# Ruling out fractional charges with products of consecutive integers: H₇⁻ on a triangular lattice with spacing 0.80 Å

H₇⁻, on the sites (0,2), (1,1), (1,2), (1,3), (2,0), (2,1), (3,1) of a triangular lattice (axes at 60°) with spacing 0.80 Å. We keep all 8 electrons, in 7 atom-centred combinations of RHF/6-31G orbitals. They are 1 = s(H1), 2 = s(H2), 3 = s(H3), 4 = s(H4), 5 = s(H5), 6 = s(H6), 7 = s(H7). Only h_pp and the Coulomb integrals (pp|qq) are kept, with the mean field of the other repulsion integrals included in h.

H = Σ h_pq E_pq + ½ Σ (pq|rs) (E_pq E_rs − δ_qr E_ps), where E_pq = a†_p↑ a_q↑ + a†_p↓ a_q↓. It is defined by these rounded integrals, in units of 10 millihartree, with h_pq = h_qp and (pq|rs) = (qp|rs) = (rs|pq). Any others are zero.
h11 = −249, h22 = −304, h33 = −320, h44 = −233, h55 = −249, h66 = −320, h77 = −233
(11|11) = 79, (11|22) = 49, (11|33) = 50, (11|44) = 31, (11|55) = 27, (11|66) = 32, (11|77) = 21, (22|22) = 101, (22|33) = 54, (22|44) = 28, (22|55) = 49, (22|66) = 54, (22|77) = 28, (33|33) = 109, (33|44) = 49, (33|55) = 32, (33|66) = 57, (33|77) = 33, (44|44) = 71, (44|55) = 21, (44|66) = 33, (44|77) = 28, (55|55) = 79, (55|66) = 50, (55|77) = 31, (66|66) = 109, (66|77) = 49, (77|77) = 71

Proved bounds with decimals are rounded down, and the gaps between bounds come from the printed numbers. Means, estimates and other approximate numbers below are rounded one at a time, so a list of them can miss its exact total in the last digit, and one that shows as zero may just be small. The bounds and gains that are used to compare choices come from unrounded coefficients, so a proof with rounded ones can differ from them. Choices that are combined are tuned again together, so their gains do not simply add.

With no hopping, H depends only on the occupations n_p, which are 0, 1 or 2 and add up to 8:
H = Σ h_pp n_p + ½ Σ (pp|pp) n_p (n_p − 1) + Σ_{p<q} (pp|qq) n_p n_q.
Its lowest value E belongs to the best way of assigning whole electrons to the atoms' orbitals. Finding that is hard in general, and a lower bound that is to stay tight as a real molecule's bonds are pulled apart has to solve a problem of this type. The aim is to prove which assignment is best without listing them all.

## Letting the occupations be any real numbers

Eliminate n7 with the total, and complete the square in each of the others. The weights are all positive, and the constant that is left gives E ≥ −1090.33. All the squares vanish when every orbital has the same potential, as in electronegativity equalization, which happens at
n ≈ (1.26, 0.95, 0.81, 1.45, 1.26, 0.81, 1.45).

## A good assignment

Rounding these so as to keep their total gives the occupations 1111112, with the energy −1074. Now try moving one electron at a time.
From 1111112, the best moves change the energy by 17 for 6 → 5, 12 for 7 → 1, 0 for 7 → 4 and 12 for 7 → 5. None of them lowers it, so E ≤ −1074.

## Using that they are integers

Any sum q of occupations, with signs, is an integer, so (q − k)(q − k − 1) ≥ 0 for every integer k. Products of any two of the n_p and 2 − n_p are nonnegative too. We may subtract positive multiples of these from H, so long as its quadratic part stays positive, and complete the squares again. A product can help only if it is negative where the bound is now reached. And if the proof is to be exact, the product must be zero for the best assignment.

So in each round we use the unrounded occupations to evaluate (q − k)(q − k − 1) for every short sum q, with the k that makes it lowest, and every product of two of the n_p and 2 − n_p. Each table below has up to ten of the negative ones, picked to favour those that are short, strongly negative, and zero for our assignment. Rounding their tuned multiples can make the quadratic part negative, so we try five choices of safety margin and number of decimals, and keep the first whose bound rounds up to the highest integer.

## Round 1

With sums of up to four occupations, there are 560 products to choose from.

| product | its value there | gain, if it alone is added (computed) |
| --- | --- | --- |
| (n1 − 1)(n1 − 2) | −0.19 | 1.8 |
| (n4 − 1)(n4 − 2) | −0.25 | 5.1 |
| (n5 − 1)(n5 − 2) | −0.19 | 1.8 |
| (n7 − 1)(n7 − 2) | −0.25 | 5.1 |
| n3 (n3 − 1) | −0.15 | 1.0 |
| n6 (n6 − 1) | −0.15 | 1.0 |
| (n1 + n5 − 2)(n1 + n5 − 3) | −0.25 | 3.1 |
| (n2 + n4 − 2)(n2 + n4 − 3) | −0.24 | 1.9 |
| (n2 + n7 − 2)(n2 + n7 − 3) | −0.24 | 1.9 |
| (n3 + n6 − 1)(n3 + n6 − 2) | −0.24 | 2.6 |

Each of these is zero for 1111112.

Tuning all the multiples together, and leaving out those that add little, subtract
13(n1 − 1)(n1 − 2) + 18(n4 − 1)(n4 − 2) + 14(n5 − 1)(n5 − 2) + 18(n7 − 1)(n7 − 2) + 10(n3 + n6 − 1)(n3 + n6 − 2)
Completing the squares exactly then gives E ≥ −1075.99.

## Round 2

With the best multiples the quadratic part becomes flat in some directions, so the bound is now reached on a whole line or plane, and what matters is a product's mean over a distribution there. The distribution that the products so far can't rule out has means and variances of about
(1.01, 1.06, 1.00, 1.45, 1.01, 1.00, 1.45) and (0.01, 0.00, 0.01, 0.25, 0.01, 0.01, 0.25).

| product | its mean there | gain, if it alone is added (computed) |
| --- | --- | --- |
| (n2 − 1)(n2 − 2) | −0.06 | 0.1 |
| (n1 + n3 + n4 − 3)(n1 + n3 + n4 − 4) | −0.18 | 0.8 |
| (n1 + n3 − n7)(n1 + n3 − n7 − 1) | −0.17 | 0.5 |
| (n1 + n4 − n5 − 1)(n1 + n4 − n5 − 2) | −0.18 | 0.3 |
| (n1 + n4 − n6 − 1)(n1 + n4 − n6 − 2) | −0.18 | 0.4 |
| (n3 + n4 − n5 − 1)(n3 + n4 − n5 − 2) | −0.17 | 0.4 |
| (n3 + n4 − n6 − 1)(n3 + n4 − n6 − 2) | −0.17 | 0.5 |
| (n5 + n6 + n7 − 3)(n5 + n6 + n7 − 4) | −0.18 | 0.8 |
| (n1 + n3 + n4 − n5 − 2)(n1 + n3 + n4 − n5 − 3) | −0.22 | 0.6 |
| (n1 + n3 + n4 − n6 − 2)(n1 + n3 + n4 − n6 − 3) | −0.22 | 1.0 |

Each of these is zero for 1111112.

Tuning all the multiples together, and leaving out those that add little, subtract in all
15(n1 − 1)(n1 − 2) + 10(n4 − 1)(n4 − 2) + 16(n5 − 1)(n5 − 2) + 20(n7 − 1)(n7 − 2) + 9(n3 + n6 − 1)(n3 + n6 − 2) + 7(n2 − 1)(n2 − 2) + 3(n1 + n4 − n6 − 1)(n1 + n4 − n6 − 2) + 2(n3 + n4 − n5 − 1)(n3 + n4 − n5 − 2) + 3(n3 + n4 − n6 − 1)(n3 + n4 − n6 − 2) + 3(n5 + n6 + n7 − 3)(n5 + n6 + n7 − 4)
Completing the squares exactly then gives E ≥ −1074.76.

## Result

Every assignment has an integer energy, so the bound can be rounded up. That proves that E = −1074 exactly for this Hamiltonian, and that no assignment is better than 1111112. Letting the occupations be any real numbers made the first bound too low by about 163 millihartree.

# The same method for H₇⁻ on a triangular lattice with spacing 0.95 Å

H₇⁻, on the sites (0,2), (1,1), (1,2), (1,3), (2,0), (2,1), (3,1) of a triangular lattice (axes at 60°) with spacing 0.95 Å. We keep all 8 electrons, in 7 atom-centred combinations of RHF/6-31G orbitals. They are 1 = s(H1), 2 = s(H2), 3 = s(H3), 4 = s(H4), 5 = s(H5), 6 = s(H6), 7 = s(H7). Only h_pp and the Coulomb integrals (pp|qq) are kept, with the mean field of the other repulsion integrals included in h.

H = Σ h_pq E_pq + ½ Σ (pq|rs) (E_pq E_rs − δ_qr E_ps), where E_pq = a†_p↑ a_q↑ + a†_p↓ a_q↓. It is defined by these rounded integrals, in units of 10 millihartree, with h_pq = h_qp and (pq|rs) = (qp|rs) = (rs|pq). Any others are zero.
h11 = −232, h22 = −280, h33 = −292, h44 = −216, h55 = −232, h66 = −292, h77 = −216
(11|11) = 76, (11|22) = 45, (11|33) = 45, (11|44) = 28, (11|55) = 24, (11|66) = 29, (11|77) = 19, (22|22) = 93, (22|33) = 47, (22|44) = 25, (22|55) = 45, (22|66) = 47, (22|77) = 25, (33|33) = 98, (33|44) = 45, (33|55) = 29, (33|66) = 50, (33|77) = 29, (44|44) = 70, (44|55) = 19, (44|66) = 29, (44|77) = 25, (55|55) = 76, (55|66) = 45, (55|77) = 28, (66|66) = 98, (66|77) = 45, (77|77) = 70

With no hopping, H depends only on the occupations n_p, which are 0, 1 or 2 and add up to 8:
H = Σ h_pp n_p + ½ Σ (pp|pp) n_p (n_p − 1) + Σ_{p<q} (pp|qq) n_p n_q.
Its lowest value E belongs to the best way of assigning whole electrons to the atoms' orbitals.

## Letting the occupations be any real numbers

Eliminate n7 with the total, and complete the square in each of the others. The weights are all positive, and the constant that is left gives E ≥ −1027.87. All the squares vanish when every orbital has the same potential, as in electronegativity equalization, which happens at
n ≈ (1.25, 0.99, 0.86, 1.39, 1.25, 0.86, 1.39).

## A good assignment

Rounding these so as to keep their total gives the occupations 1112111, with the energy −1012. Now try moving one electron at a time.
From 1112111, the best moves change the energy by 19 for 3 → 1, 9 for 4 → 1, 9 for 4 → 5 and 0 for 4 → 7. None of them lowers it, so E ≤ −1012.

## Round 1

With sums of up to four occupations, there are 560 products to choose from.

| product | its value there | gain, if it alone is added (computed) |
| --- | --- | --- |
| (n1 − 1)(n1 − 2) | −0.19 | 1.5 |
| (n4 − 1)(n4 − 2) | −0.24 | 4.0 |
| (n5 − 1)(n5 − 2) | −0.19 | 1.5 |
| (n7 − 1)(n7 − 2) | −0.24 | 4.0 |
| n3 (n3 − 1) | −0.12 | 0.5 |
| n6 (n6 − 1) | −0.12 | 0.5 |
| (n1 + n4 − 2)(n1 + n4 − 3) | −0.23 | 2.1 |
| (n1 + n5 − 2)(n1 + n5 − 3) | −0.25 | 3.3 |
| (n2 + n4 − 2)(n2 + n4 − 3) | −0.24 | 1.8 |
| (n2 + n7 − 2)(n2 + n7 − 3) | −0.24 | 1.8 |

Each of these is zero for 1112111.

Tuning all the multiples together, and leaving out those that add little, subtract
13.6(n1 − 1)(n1 − 2) + 19.5(n4 − 1)(n4 − 2) + 13.8(n5 − 1)(n5 − 2) + 19.4(n7 − 1)(n7 − 2)
Completing the squares exactly then gives E ≥ −1014.82.

## Round 2

With the best multiples the quadratic part becomes flat in some directions, so the bound is now reached on a whole line or plane, and what matters is a product's mean over a distribution there. The distribution that the products so far can't rule out has means and variances of about
(1.01, 1.19, 0.93, 1.47, 1.01, 0.93, 1.47) and (0.01, 0.00, 0.02, 0.25, 0.01, 0.02, 0.25).

| product | its mean there | gain, if it alone is added (computed) |
| --- | --- | --- |
| (n2 − 1)(n2 − 2) | −0.15 | 1.1 |
| (n1 + n2 − 2)(n1 + n2 − 3) | −0.15 | 0.9 |
| (n1 − n2 + 1)(n1 − n2) | −0.14 | 0.3 |
| (n2 + n5 − 2)(n2 + n5 − 3) | −0.15 | 0.9 |
| (n2 − n3)(n2 − n3 − 1) | −0.17 | 0.3 |
| (n2 − n5)(n2 − n5 − 1) | −0.14 | 0.3 |
| (n2 − n6)(n2 − n6 − 1) | −0.17 | 0.3 |
| (n3 + n6 − 1)(n3 + n6 − 2) | −0.12 | 0.3 |
| (n2 − n3 − n6 + 1)(n2 − n3 − n6) | −0.22 | 0.8 |
| (n3 + n4 − n6 − 1)(n3 + n4 − n6 − 2) | −0.20 | 0.7 |

Each of these is zero for 1112111.

Tuning all the multiples together, and leaving out those that add little, subtract in all
11(n1 − 1)(n1 − 2) + 16(n4 − 1)(n4 − 2) + 11(n5 − 1)(n5 − 2) + 20(n7 − 1)(n7 − 2) + 6(n1 + n2 − 2)(n1 + n2 − 3) + 6(n2 + n5 − 2)(n2 + n5 − 3) + 4(n3 + n4 − n6 − 1)(n3 + n4 − n6 − 2)
Completing the squares exactly then gives E ≥ −1013.36.

## Round 3

With the best multiples the quadratic part becomes flat in some directions, so the bound is now reached on a whole line or plane, and what matters is a product's mean over a distribution there. The distribution that the products so far can't rule out has means and variances of about
(1.06, 1.00, 0.95, 1.49, 1.06, 0.98, 1.45) and (0.06, 0.00, 0.00, 0.25, 0.06, 0.00, 0.25).

| product | its mean there | gain, if it alone is added (computed) |
| --- | --- | --- |
| (n1 + n4 − 2)(n1 + n4 − 3) | −0.18 | 0.7 |
| (n1 − n7 + 1)(n1 − n7) | −0.17 | 0.4 |
| (n4 − n5)(n4 − n5 − 1) | −0.18 | 0.6 |
| (n5 + n7 − 2)(n5 + n7 − 3) | −0.18 | 0.6 |
| (n1 + n3 + n4 − 3)(n1 + n3 + n4 − 4) | −0.18 | 1.0 |
| (n1 + n4 + n6 − 3)(n1 + n4 + n6 − 4) | −0.18 | 0.4 |
| (n1 + n4 − n5 − 1)(n1 + n4 − n5 − 2) | −0.25 | 0.7 |
| (n1 − n5 − n7 + 2)(n1 − n5 − n7 + 1) | −0.25 | 0.4 |
| (n2 + n5 + n7 − 3)(n2 + n5 + n7 − 4) | −0.18 | 0.6 |
| (n5 + n6 + n7 − 3)(n5 + n6 + n7 − 4) | −0.18 | 1.0 |

Each of these is zero for 1112111.

Tuning all the multiples together, and leaving out those that add little, subtract in all
12.1(n1 − 1)(n1 − 2) + 14.1(n4 − 1)(n4 − 2) + 11.9(n5 − 1)(n5 − 2) + 18.4(n7 − 1)(n7 − 2) + 6.3(n1 + n2 − 2)(n1 + n2 − 3) + 6.5(n2 + n5 − 2)(n2 + n5 − 3) + 3.5(n3 + n4 − n6 − 1)(n3 + n4 − n6 − 2) + 4.4(n1 + n3 + n4 − 3)(n1 + n3 + n4 − 4) + 4.5(n5 + n6 + n7 − 3)(n5 + n6 + n7 − 4)
Completing the squares exactly then gives E ≥ −1012.08.

## Result

Every assignment has an integer energy, so the bound can be rounded up. That proves that E = −1012 exactly for this Hamiltonian, and that no assignment is better than 1112111. Letting the occupations be any real numbers made the first bound too low by about 159 millihartree.

# The same method for H₇⁻ on a triangular lattice with spacing 2.15 Å

H₇⁻, on the sites (0,2), (1,1), (1,2), (1,3), (2,0), (2,1), (3,1) of a triangular lattice (axes at 60°) with spacing 2.15 Å. We keep all 8 electrons, in 7 atom-centred combinations of RHF/6-31G orbitals. They are 1 = s(H1), 2 = s(H2), 3 = s(H3), 4 = s(H4), 5 = s(H5), 6 = s(H6), 7 = s(H7). Only h_pp and the Coulomb integrals (pp|qq) are kept, with the mean field of the other repulsion integrals included in h.

H = Σ h_pq E_pq + ½ Σ (pq|rs) (E_pq E_rs − δ_qr E_ps), where E_pq = a†_p↑ a_q↑ + a†_p↓ a_q↓. It is defined by these rounded integrals, in units of 10 millihartree, with h_pq = h_qp and (pq|rs) = (qp|rs) = (rs|pq). Any others are zero.
h11 = −150, h22 = −173, h33 = −177, h44 = −138, h55 = −150, h66 = −177, h77 = −138
(11|11) = 61, (11|22) = 25, (11|33) = 24, (11|44) = 14, (11|55) = 13, (11|66) = 14, (11|77) = 9, (22|22) = 65, (22|33) = 24, (22|44) = 12, (22|55) = 25, (22|66) = 24, (22|77) = 12, (33|33) = 65, (33|44) = 25, (33|55) = 14, (33|66) = 24, (33|77) = 14, (44|44) = 60, (44|55) = 9, (44|66) = 14, (44|77) = 12, (55|55) = 61, (55|66) = 24, (55|77) = 14, (66|66) = 65, (66|77) = 25, (77|77) = 60

With no hopping, H depends only on the occupations n_p, which are 0, 1 or 2 and add up to 8:
H = Σ h_pp n_p + ½ Σ (pp|pp) n_p (n_p − 1) + Σ_{p<q} (pp|qq) n_p n_q.
Its lowest value E belongs to the best way of assigning whole electrons to the atoms' orbitals.

## Letting the occupations be any real numbers

Eliminate n7 with the total, and complete the square in each of the others. The weights are all positive, and the constant that is left gives E ≥ −741.50. All the squares vanish when every orbital has the same potential, as in electronegativity equalization, which happens at
n ≈ (1.19, 1.05, 1.04, 1.24, 1.19, 1.04, 1.24).

## A good assignment

Rounding these so as to keep their total gives the occupations 1112111, with the energy −724. Now try moving one electron at a time.
From 1112111, the best moves change the energy by 2 for 4 → 1, 5 for 4 → 3, 2 for 4 → 5 and 0 for 4 → 7. None of them lowers it, so E ≤ −724.

## Round 1

With sums of up to four occupations, there are 560 products to choose from.

| product | its value there | gain, if it alone is added (computed) |
| --- | --- | --- |
| (n1 − 1)(n1 − 2) | −0.16 | 0.9 |
| (n4 − 1)(n4 − 2) | −0.18 | 1.6 |
| (n5 − 1)(n5 − 2) | −0.16 | 0.9 |
| (n7 − 1)(n7 − 2) | −0.18 | 1.6 |
| (n1 + n4 − 2)(n1 + n4 − 3) | −0.25 | 3.0 |
| (n1 + n5 − 2)(n1 + n5 − 3) | −0.24 | 2.1 |
| (n1 + n7 − 2)(n1 + n7 − 3) | −0.25 | 2.8 |
| (n4 + n5 − 2)(n4 + n5 − 3) | −0.25 | 2.8 |
| (n4 + n7 − 2)(n4 + n7 − 3) | −0.25 | 4.0 |
| (n5 + n7 − 2)(n5 + n7 − 3) | −0.25 | 3.0 |

Each of these is zero for 1112111.

Tuning all the multiples together, and leaving out those that add little, subtract
17(n1 − 1)(n1 − 2) + 22(n4 − 1)(n4 − 2) + 17(n5 − 1)(n5 − 2) + 22(n7 − 1)(n7 − 2)
Completing the squares exactly then gives E ≥ −732.40.

## Round 2

With the best multiples the quadratic part becomes flat in some directions, so the bound is now reached on a whole line or plane, and what matters is a product's mean over a distribution there. The distribution that the products so far can't rule out has means and variances of about
(1.00, 1.30, 1.32, 1.03, 1.00, 1.32, 1.03) and (0.00, 0.00, 0.00, 0.03, 0.00, 0.00, 0.03).

| product | its mean there | gain, if it alone is added (computed) |
| --- | --- | --- |
| (n2 − 1)(n2 − 2) | −0.21 | 2.2 |
| (n3 − 1)(n3 − 2) | −0.21 | 1.5 |
| (n6 − 1)(n6 − 2) | −0.21 | 1.5 |
| (n1 + n3 − 2)(n1 + n3 − 3) | −0.21 | 1.0 |
| (n1 + n6 − 2)(n1 + n6 − 3) | −0.22 | 0.9 |
| (n2 + n3 − 2)(n2 + n3 − 3) | −0.23 | 2.0 |
| (n2 + n6 − 2)(n2 + n6 − 3) | −0.23 | 2.0 |
| (n3 + n5 − 2)(n3 + n5 − 3) | −0.22 | 0.9 |
| (n3 + n6 − 2)(n3 + n6 − 3) | −0.23 | 2.1 |
| (n5 + n6 − 2)(n5 + n6 − 3) | −0.21 | 1.0 |

Each of these is zero for 1112111.

Tuning all the multiples together, and leaving out those that add little, subtract in all
18(n1 − 1)(n1 − 2) + 21(n4 − 1)(n4 − 2) + 19(n5 − 1)(n5 − 2) + 21(n7 − 1)(n7 − 2) + 11(n2 − 1)(n2 − 2) + 5(n3 − 1)(n3 − 2) + 7(n6 − 1)(n6 − 2) + 2(n2 + n3 − 2)(n2 + n3 − 3) + 5(n3 + n6 − 2)(n3 + n6 − 3)
Completing the squares exactly then gives E ≥ −726.60.

## Round 3

With the best multiples the quadratic part becomes flat in some directions, so the bound is now reached on a whole line or plane, and what matters is a product's mean over a distribution there. The distribution that the products so far can't rule out has means and variances of about
(1.08, 1.14, 1.06, 1.26, 1.07, 1.05, 1.33) and (0.07, 0.12, 0.06, 0.19, 0.07, 0.05, 0.22).

| product | its mean there | gain, if it alone is added (computed) |
| --- | --- | --- |
| (n1 + n2 − 2)(n1 + n2 − 3) | −0.17 | 0.3 |
| (n1 + n7 − 2)(n1 + n7 − 3) | −0.14 | 0.1 |
| (n2 + n5 − 2)(n2 + n5 − 3) | −0.16 | 0.3 |
| (n2 + n6 − 2)(n2 + n6 − 3) | −0.14 | 0.2 |
| (n3 + n4 − 2)(n3 + n4 − 3) | −0.18 | 0.2 |
| (n5 + n7 − 2)(n5 + n7 − 3) | −0.18 | 0.2 |
| (n6 + n7 − 2)(n6 + n7 − 3) | −0.15 | 0.3 |
| (n1 + n2 + n6 − 3)(n1 + n2 + n6 − 4) | −0.18 | 0.4 |
| (n1 + n7 − n3 − 1)(n1 + n7 − n3 − 2) | −0.21 | 0.1 |
| (n5 + n6 + n7 − 3)(n5 + n6 + n7 − 4) | −0.21 | 0.5 |

Each of these is zero for 1112111.

Tuning all the multiples together, and leaving out those that add little, subtract in all
14.2(n1 − 1)(n1 − 2) + 19.7(n4 − 1)(n4 − 2) + 14.8(n5 − 1)(n5 − 2) + 19.7(n7 − 1)(n7 − 2) + 6.6(n6 − 1)(n6 − 2) + 6.5(n2 + n3 − 2)(n2 + n3 − 3) + 6.2(n3 + n6 − 2)(n3 + n6 − 3) + 6.9(n1 + n2 − 2)(n1 + n2 − 3) + 6.2(n2 + n5 − 2)(n2 + n5 − 3) + 2(n3 + n4 − 2)(n3 + n4 − 3) + 1.8(n6 + n7 − 2)(n6 + n7 − 3) + 4(n5 + n6 + n7 − 3)(n5 + n6 + n7 − 4)
Completing the squares exactly then gives E ≥ −724.52.

## Result

Every assignment has an integer energy, so the bound can be rounded up. That proves that E = −724 exactly for this Hamiltonian, and that no assignment is better than 1112111. Letting the occupations be any real numbers made the first bound too low by about 175 millihartree.

# The same method for 13 electrons in 10 orbitals of F···CH₃···NO with C 1.56 Å from F and 2.16 Å from N

The reacting complex F···CH₃···NO, with C 1.56 Å from F and 2.16 Å from N, in a straight line. Its heavy atoms lie in the xy plane. Bond lengths in Å: C–H3, C–H4 1.08; N–O 1.20. We keep 13 electrons in 10 atom-centred combinations of ROHF/6-31G orbitals of the doublet, and freeze the other 20. They are 1 = sp(C→F), 2 = sp(F→C), 3 = sp(C→H3), 4 = s(H3), 5 = sp(C→H4), 6 = s(H4), 7 = p(N), 8 = p(O), 9 = p(F), 10 = pz(F). Only h_pp and the Coulomb integrals (pp|qq) are kept, with the mean field of the other repulsion integrals included in h.

H = Σ h_pq E_pq + ½ Σ (pq|rs) (E_pq E_rs − δ_qr E_ps), where E_pq = a†_p↑ a_q↑ + a†_p↓ a_q↓. It is defined by these rounded integrals, in units of 10 millihartree, with h_pq = h_qp and (pq|rs) = (qp|rs) = (rs|pq). Any others are zero.
h1,1 = −507, h2,2 = −661, h3,3 = −486, h4,4 = −370, h5,5 = −486, h6,6 = −370, h7,7 = −337, h8,8 = −322, h9,9 = −603, h10,10 = −604
(1,1|1,1) = 70, (1,1|2,2) = 45, (1,1|3,3) = 63, (1,1|4,4) = 38, (1,1|5,5) = 63, (1,1|6,6) = 38, (1,1|7,7) = 24, (1,1|8,8) = 18, (1,1|9,9) = 38, (1,1|10,10) = 38, (2,2|2,2) = 106, (2,2|3,3) = 35, (2,2|4,4) = 27, (2,2|5,5) = 35, (2,2|6,6) = 27, (2,2|7,7) = 15, (2,2|8,8) = 13, (2,2|9,9) = 85, (2,2|10,10) = 85, (3,3|3,3) = 80, (3,3|4,4) = 50, (3,3|5,5) = 65, (3,3|6,6) = 37, (3,3|7,7) = 26, (3,3|8,8) = 18, (3,3|9,9) = 31, (3,3|10,10) = 31, (4,4|4,4) = 83, (4,4|5,5) = 37, (4,4|6,6) = 25, (4,4|7,7) = 23, (4,4|8,8) = 16, (4,4|9,9) = 25, (4,4|10,10) = 25, (5,5|5,5) = 80, (5,5|6,6) = 50, (5,5|7,7) = 26, (5,5|8,8) = 18, (5,5|9,9) = 31, (5,5|10,10) = 31, (6,6|6,6) = 83, (6,6|7,7) = 23, (6,6|8,8) = 16, (6,6|9,9) = 25, (6,6|10,10) = 25, (7,7|7,7) = 75, (7,7|8,8) = 37, (7,7|9,9) = 14, (7,7|10,10) = 14, (8,8|8,8) = 82, (8,8|9,9) = 12, (8,8|10,10) = 12, (9,9|9,9) = 90, (9,9|10,10) = 81, (10,10|10,10) = 90

With no hopping, H depends only on the occupations n_p, which are 0, 1 or 2 and add up to 13:
H = Σ h_pp n_p + ½ Σ (pp|pp) n_p (n_p − 1) + Σ_{p<q} (pp|qq) n_p n_q.
Its lowest value E belongs to the best way of assigning whole electrons to the atoms' orbitals.

## Letting the occupations be any real numbers

Eliminate n10 with the total, and complete the square in each of the others. The weights are all positive, and the constant that is left gives E ≥ −3582.94. All the squares vanish when every orbital has the same potential, as in electronegativity equalization, which happens at
n ≈ (0.52, 2.28, 1.20, 0.64, 1.20, 0.64, 1.44, 1.90, 1.53, 1.65).

## A good assignment

Rounding these so as to keep their total gives the occupations 0211111222, with the energy −3555. Now try moving one electron at a time.
From 0211111222, the best moves change the energy by 1 for 4 → 3, 1 for 6 → 5, −10 for 9 → 1 and −9 for 10 → 1. Take 9 → 1.
From 1211111212, the best moves change the energy by 12 for 1 → 3, 12 for 1 → 5, 10 for 1 → 9 and 1 for 10 → 9. None of them lowers it, so E ≤ −3565.

## Round 1

With sums of up to four occupations, there are 2450 products to choose from.

| product | its value there | gain, if it alone is added (computed) |
| --- | --- | --- |
| (n10 − 1)(n10 − 2) | −0.23 | 0.9 |
| (n2 − 2)(n2 − 3) | −0.20 | 0.8 |
| (n3 − 1)(n3 − 2) | −0.16 | 0.3 |
| (n5 − 1)(n5 − 2) | −0.16 | 0.3 |
| (n7 − 1)(n7 − 2) | −0.25 | 5.3 |
| (n9 − 1)(n9 − 2) | −0.25 | 1.6 |
| n1 (n1 − 1) | −0.25 | 1.5 |
| n2 (2 − n2) | −0.65 | 0.8 |
| n4 (n4 − 1) | −0.23 | 3.3 |
| n6 (n6 − 1) | −0.23 | 3.3 |

Each of these is zero for 1211111212.

Tuning all the multiples together, and leaving out those that add little, subtract
3(n10 − 1)(n10 − 2) + 18(n7 − 1)(n7 − 2) + 5.7(n9 − 1)(n9 − 2) + 4.9 n1 (n1 − 1) + 1.7 n2 (2 − n2) + 18 n4 (n4 − 1) + 18 n6 (n6 − 1)
Completing the squares exactly then gives E ≥ −3568.93.

## Round 2

With the best multiples the quadratic part becomes flat in some directions, so the bound is now reached on a whole line or plane, and what matters is a product's mean over a distribution there. The distribution that the products so far can't rule out has means and variances of about
(1.00, 2.00, 0.86, 1.00, 0.86, 1.00, 1.00, 1.97, 1.53, 1.79) and (0.00, 0.00, 0.00, 0.00, 0.00, 0.00, 0.00, 0.00, 0.25, 0.17).

| product | its mean there | gain, if it alone is added (computed) |
| --- | --- | --- |
| n3 (n3 − 1) | −0.12 | 0.2 |
| n5 (n5 − 1) | −0.12 | 0.2 |
| (n3 + n5 − 1)(n3 + n5 − 2) | −0.20 | 0.3 |
| (n3 + n8 − 2)(n3 + n8 − 3) | −0.14 | 0.2 |
| (n5 + n8 − 2)(n5 + n8 − 3) | −0.14 | 0.2 |
| (n9 + n10 − 3)(n9 + n10 − 4) | −0.21 | 1.5 |
| (n2 + n9 + n10 − 5)(n2 + n9 + n10 − 6) | −0.21 | 3.6 |
| (n3 + n5 + n8 − 3)(n3 + n5 + n8 − 4) | −0.21 | 0.3 |
| (n4 + n9 + n10 − 4)(n4 + n9 + n10 − 5) | −0.21 | 0.6 |
| (n6 + n9 + n10 − 4)(n6 + n9 + n10 − 5) | −0.21 | 0.6 |

Each of these is zero for 1211111212.

Tuning all the multiples together, and leaving out those that add little, subtract in all
4(n10 − 1)(n10 − 2) + 20(n7 − 1)(n7 − 2) + 4(n9 − 1)(n9 − 2) + 3 n1 (n1 − 1) + 2 n2 (2 − n2) + 15 n4 (n4 − 1) + 15 n6 (n6 − 1) + 3 n3 (n3 − 1) + 3 n5 (n5 − 1) + 24(n2 + n9 + n10 − 5)(n2 + n9 + n10 − 6)
Completing the squares exactly then gives E ≥ −3565.38.

## Result

Every assignment has an integer energy, so the bound can be rounded up. That proves that E = −3565 exactly for this Hamiltonian, and that no assignment is better than 1211111212. Letting the occupations be any real numbers made the first bound too low by about 179 millihartree.